Bounds from concavity in the periodic Anderson model on the dimerized zigzag ladder at n = 2

Spin-½ electrons move on an infinite one-dimensional lattice with sites A and B in each cell. Each site i also has a second orbital, labelled i′. Each cell's bonds, with the far end's cell offset in brackets, are of three types:
  α (strong): A–B, with t = 1
  β (weak): B–A(1), with t = 0.3
  γ (second neighbours): A–A(1), B–B(1), with t = −0.3
Each site has four bonds.

  H = −Σ_bonds t T_ij + Σ_sites [U₂ d_i′ + ε′ n_i′ − v T_ii′],

with T_ij = Σ_σ (c†_iσ c_jσ + h.c.), n_i = n_i↑ + n_i↓ and d_i = n_i↑ n_i↓. Here U₂ = 8, ε′ = −4 and v = 1. There are n = 2 electrons per site, or 4 per cell, and e is the ground-state energy per site. What do energy bounds at other values of v prove about w = ⟨∂H/∂v⟩ per site, in any ground state at v = 1?

Bounds on e and w are rounded outwards (lower ones down, upper ones up). Gaps come from the printed numbers.

Here w = −⟨T_ii′⟩, averaged over equivalent terms. The ground state at v = 1 is a trial state at any other v, so e(v) ≤ e(1) + (v − 1)w. A lower bound at a larger v therefore limits w from below, and one at a smaller v from above.

Lower bounds come from Anderson's argument. In a symmetry-averaged state equivalent terms have equal means, so one cell of H − μ Σ (n_i + n_i′) has the same mean as any cluster operator h with the same total coefficient for each type of term. That mean is at least the lowest level of h over all particle numbers. All sites are equivalent. The coefficients are optimized on the sites A0 B0 A1, and then on A0 B0 A1 B1, there with T_ij and S_i·S_j allowed on further pairs (S_i the spin at i), in 6 s a point. Sites are named by position, so B1 is site B of cell 1. Upper bounds are from matrix-product states of bond dimension up to 56. The gap between the two is given relative to the energy that the upper bound gains over uncorrelated sites, filled at random so as to minimize just the on-site terms.

At v = 1, with sites numbered from 1 as listed, the coefficients on three sites, at μ = −0.42, round to
  h = −1.75 T_11′ − 0.25 T_22′ − T_12 − 0.3 T_23 + 0.6 T_13 + 14.05 d_1′ + 1.95 d_2′ − 6.32 n_1′ − 0.84 n_2′ + 0.32 n_1 + 0.34 n_2 + 0.18 n_3.
With 0, 1, 2, … electrons the lowest levels are about 0.00, −6.76, −8.17, −9.05, −9.233, −9.233, −9.233, −9.231, −9.229, −8.23, −6.97, −4.77, 3.36. The proved minimum gives e ≥ [−9.2327 − 0.42 × 4]/2 ≥ −5.4564. A separate certificate, not shown, has less rounded coefficients, and its own minimum over all particle numbers gives −5.4556.

At v = 2, the coefficients on three sites, at μ = 0.127, round to
  h = −2.734 T_11′ − 1.262 T_22′ − 0.004 T_33′ − T_12 − 0.3 T_23 + 0.6 T_13 + 10.956 d_1′ + 5.05 d_2′ − 0.006 d_3′ − 5.652 n_1′ − 2.605 n_2′ + 0.003 n_3′ − 0.216 n_1 − 0.077 n_2 + 0.039 n_3.
The levels are about 0.00, −6.82, −10.17, −12.82, −13.970, −13.981, −13.982, −13.981, −13.969, −13.04, −10.66, −7.48, −1.02. The proved minimum gives e ≥ [−13.9820 + 0.127 × 4]/2 = −6.7370.

The table's other lower bounds, including all those on 4 sites, come from separate certificates that are not shown. Unless stated otherwise, what follows uses the better lower bound in each row.
v | lower bound, 3 sites | lower bound, 4 sites | upper bound | uncorrelated sites | gap
0 | −5.1662 | −5.0441 | – | – | –
0.25 | −5.1805 | −5.0568 | – | – | –
0.5 | −5.2244 | −5.0993 | −5.0780 | −4.2361 | 2.5%
0.75 | −5.3074 | −5.1882 | – | – | –
1 | −5.4556 | −5.3526 | −5.3222 | −4.8284 | 6.2%
1.5 | −5.9928 | −5.9177 | – | – | –
2 | −6.7370 | −6.6840 | −6.6588 | −6.4721 | 13%
3 | −8.4867 | −8.4542 | – | – | –
4 | −10.3641 | −10.3405 | – | – | –

The chords from v = 1 are:
  to 0: w ≤ (−5.3222 + 5.0441) ≤ −0.278
  to 0.25: w ≤ (−5.3222 + 5.0568)/0.75 ≤ −0.353
  to 0.5: w ≤ (−5.3222 + 5.0993)/0.5 ≤ −0.445
  to 0.75: w ≤ (−5.3222 + 5.1882)/0.25 ≤ −0.536
  to 1.5: w ≥ (−5.9177 + 5.3222)/0.5 ≥ −1.191
  to 2: w ≥ (−6.6840 + 5.3222) ≥ −1.362
  to 3: w ≥ (−8.4542 + 5.3222)/2 ≥ −1.566
  to 4: w ≥ (−10.3405 + 5.3222)/3 ≥ −1.673
So −1.191 ≤ w ≤ −0.536, from v = 1.5 and 0.75. The trial state has −0.801 (uncertified). With three sites the range is −1.342 to −0.195.

At v = 0.5 the best chords go to 0.75 and 0.25: w ≥ (−5.1882 + 5.0780)/0.25 ≥ −0.441 and w ≤ (−5.0780 + 5.0568)/0.25 ≤ −0.084, against −0.245 in the trial state.
At v = 2 the best chords go to 3 and 1.5: w ≥ (−8.4542 + 6.6588) ≥ −1.796 and w ≤ (−6.6588 + 5.9177)/0.5 ≤ −1.482, against −1.666 in the trial state.
Thus w falls by at least 1.041 from v = 0.5 to 2. Concavity also fills in the table: e(1.25) is at least the average of −5.3526 and −5.9177, so at least −5.6352, and at most −5.3222 + 0.25 × (−0.536) ≤ −5.4562.